Magnetization curves of an Ising model on the centred rectangular lattice, with J₁, J₃ and J₄

The infinite centred rectangular lattice consists of the integer points (x, y) with x + y even, with metric R² = x² + 2y². Each site has a spin σ = ±1, and H = Σ J σᵢσⱼ, counting each pair once, with couplings labelled by symmetry class.

class | R² | example | pairs per site
1 | 3 | (0,0) to (1,1) | 2
3 | 8 | (0,0) to (0,2) | 1
4 | 11 | (0,0) to (3,1) | 2

Bound the least energy per site E₀ at each magnetization M from 0 to 1, for (J₁, J₃, J₄) = (20, 9, 8), (10, 5, −4), (5, 2, −1), (3, 2, −1) and (12, 5, −7).

With spatial averages M = ⟨σ⟩ and C = ⟨σᵢσⱼ⟩, the energy per site is E = 2J₁C₁ + J₃C₃ + 2J₄C₄. An inequality that holds in every state of a small cluster can be averaged over all the cluster's symmetry images. That makes it a linear constraint on these moments in any configuration, periodic or not. Below, a, b, c, … are the values on a cluster's sites, in order, and brackets give the classes of their pairs. Coexisting domains of two structures attain the chord between their points (M, E). Kanamori's method proves a chord to be E₀ by writing E minus the chord as a sum of nonnegative terms.

For (20, 9, 8), E = 40C₁ + 9C₃ + 16C₄. A search of periodic cells suggests these structures, with moments (M, C₁, C₃, C₄):
I: σ = −1 only where x ≡ 0 mod 2 (2-site cell); (0, −1, 1, −1); E = −47
II: σ = −1 only where y ≡ 0 mod 3 (3-site cell); (1/3, −1/3, −1/3, −1/3); E = −65/3
III: σ = +1 everywhere; (1, 1, 1, 1); E = 65

On the pair a (0,0), b (3,1) [in class 4], L₁ = ⟨(1−a)(1−b)⟩ = 1 − 2M + C₄ ≥ 0.
On (0,0), (1,1) [in class 1], L₂ = ⟨(1−a)(1−b)⟩ = 1 − 2M + C₁ ≥ 0.
On the triangle a (0,0), b (1,1), c (0,2) [ab, bc in class 1; ac in 3], ⟨(a+b+c)²⟩ = 3 + 4C₁ + 2C₃ ≥ 1, as the sum is odd, so L₃ = 1 + 2C₁ + C₃ ≥ 0.
Chord I–II is exact, as E − (76M − 47) = 16L₁ + 22L₂ + 9L₃ ≥ 0.
On (0,0), (0,2) [in class 3], L₄ = ⟨(1−a)(1−b)⟩ = 1 − 2M + C₃ ≥ 0.
Chord II–III is exact, as E − (130M − 65) = 16L₁ + 40L₂ + 9L₄ ≥ 0.

So in a field, with energy E − hM, M = 0 for 0 < h < 76, M = 1/3 for 76 < h < 130 and M = 1 for h > 130. A linear program at fixed M also bounds E₀, starting from the range that the one-site moment leaves each term alone (Fréchet's inequalities). The table gives its bound at the M of I and II as larger clusters are admitted, and the worst gap there, relative to the 47 by which I beats a random arrangement with the same M, which has E = 0.

M | 0 | 1/3 | gap
each term alone (Fréchet) | −65 | −65/3 | 38%
plus L on ≤ 3 sites | −47 | −65/3 | 0

For (10, 5, −4), E = 20C₁ + 5C₃ − 8C₄. The candidates are:
IV: σ = −1 only where 3x − y ≡ 0, 2 mod 8 (4-site cell); (0, −1/2, 0, 1/2); E = −14
V: σ = −1 only where x ≡ 0 mod 3 (3-site cell); (1/3, −1/3, 1, 1); E = −29/3
VI: σ = −1 only where 3x − y ≡ 0 mod 8 (4-site cell); (1/2, 0, 0, 1/2); E = −4
III: M = 1, E = 17

On (0,0), (3,1), (0,2) [ac in 3; ab, bc in 4], (a−b+c)² ≥ 1 gives L₅ = 1 + C₃ − 2C₄ ≥ 0.
On the parallelogram a (2,0), b (−1,1), c (0,0), d (1,1) [bc, cd, da in 1; ab in 4], one of a = b, b ≠ c, c ≠ d, d ≠ a must fail. Their failure rates obey (1 − C₄)/2 + 3(1 + C₁)/2 ≥ 1, or L₆ = 2 + 3C₁ − C₄ ≥ 0.
On a (1,−1), b (−2,0), c (0,0), d (2,0), e (1,1), add these lines, whose means follow the arrows:
  b − d − 2(a + c + e) → −6M
  2(ac + ce) + ad + de → 6C₁
  2ae → 2C₃
  −(ab + be) → −2C₄
  cd − bc → 0, in a further class 2, with R² = 4
Over 2⁵ states the least sum is −4, so L₇ = 2 − 3M + 3C₁ + C₃ − C₄ ≥ 0.
Chord IV–V is exact, as E − (13M − 14) = (2/3)L₅ + (7/3)L₆ + (13/3)L₇ ≥ 0.
Chord V–VI is exact, as E − (34M − 21) = 14L₂ + 3L₅ + 2L₇ ≥ 0.
Chord VI–III is exact, as E − (42M − 25) = 20L₂ + L₄ + 4L₅ ≥ 0.
So M = 0 for 0 < h < 13, M = 1/3 for 13 < h < 34, M = 1/2 for 34 < h < 42 and M = 1 for h > 42. At M = 0 the linear program's bound, with Fréchet's inequalities always kept, drops from −14 to −44/3 without L₅ and −49/3 without L₆. No other single L matters there.

For (5, 2, −1), E = 10C₁ + 2C₃ − 2C₄. The candidates are:
I: M = 0, E = −6
II: M = 1/3, E = −10/3
VI: M = 1/2, E = −1
III: M = 1, E = 10

On a (0,0), b (2,0), c (−1,1), d (1,1), e (0,2), add:
  −(a + c + d + e) → −4M
  ac + ad + bd + ce + de → 5C₁
  ae → C₃
  −bc → −C₄
Over 2⁵ states the least sum is −3, so L₈ = 3 − 4M + 5C₁ + C₃ − C₄ ≥ 0.
Chord I–II is exact, as E − (8M − 6) = 2L₈ ≥ 0.
Chord II–VI is exact, as E − (14M − 8) = 4L₂ + 2L₇ ≥ 0.
Chord VI–III is exact, as E − (22M − 12) = 10L₂ + L₄ + L₅ ≥ 0.
So M = 0 for 0 < h < 8, M = 1/3 for 8 < h < 14, M = 1/2 for 14 < h < 22 and M = 1 for h > 22.

For (3, 2, −1), E = 6C₁ + 2C₃ − 2C₄. The candidates are:
IV: M = 0, E = −4
VI: M = 1/2, E = −1
III: M = 1, E = 6

Chord IV–VI is exact, as E − (6M − 4) = 2L₇ ≥ 0.
Chord VI–III is exact, as E − (14M − 8) = 6L₂ + L₄ + L₅ ≥ 0.
So M = 0 for 0 < h < 6, M = 1/2 for 6 < h < 14 and M = 1 for h > 14.

For (12, 5, −7), E = 24C₁ + 5C₃ − 14C₄. The candidates are:
IV: M = 0, E = −19
V: M = 1/3, E = −17
III: M = 1, E = 15

Chord IV–V is exact, as E − (6M − 19) = 3L₅ + 6L₆ + 2L₇ ≥ 0.
Chord V–III is exact, as E − (48M − 33) = 24L₂ + 5L₅ + 4(1 − C₄) ≥ 0.
So M = 0 for 0 < h < 6, M = 1/3 for 6 < h < 48 and M = 1 for h > 48. At M = 0 the linear program's bound drops from −19 to −22 without L₅ and −117/5 without L₆. No other single L matters there.

The searches whose results were kept took 0.04 s, with candidate clusters and inequalities already listed.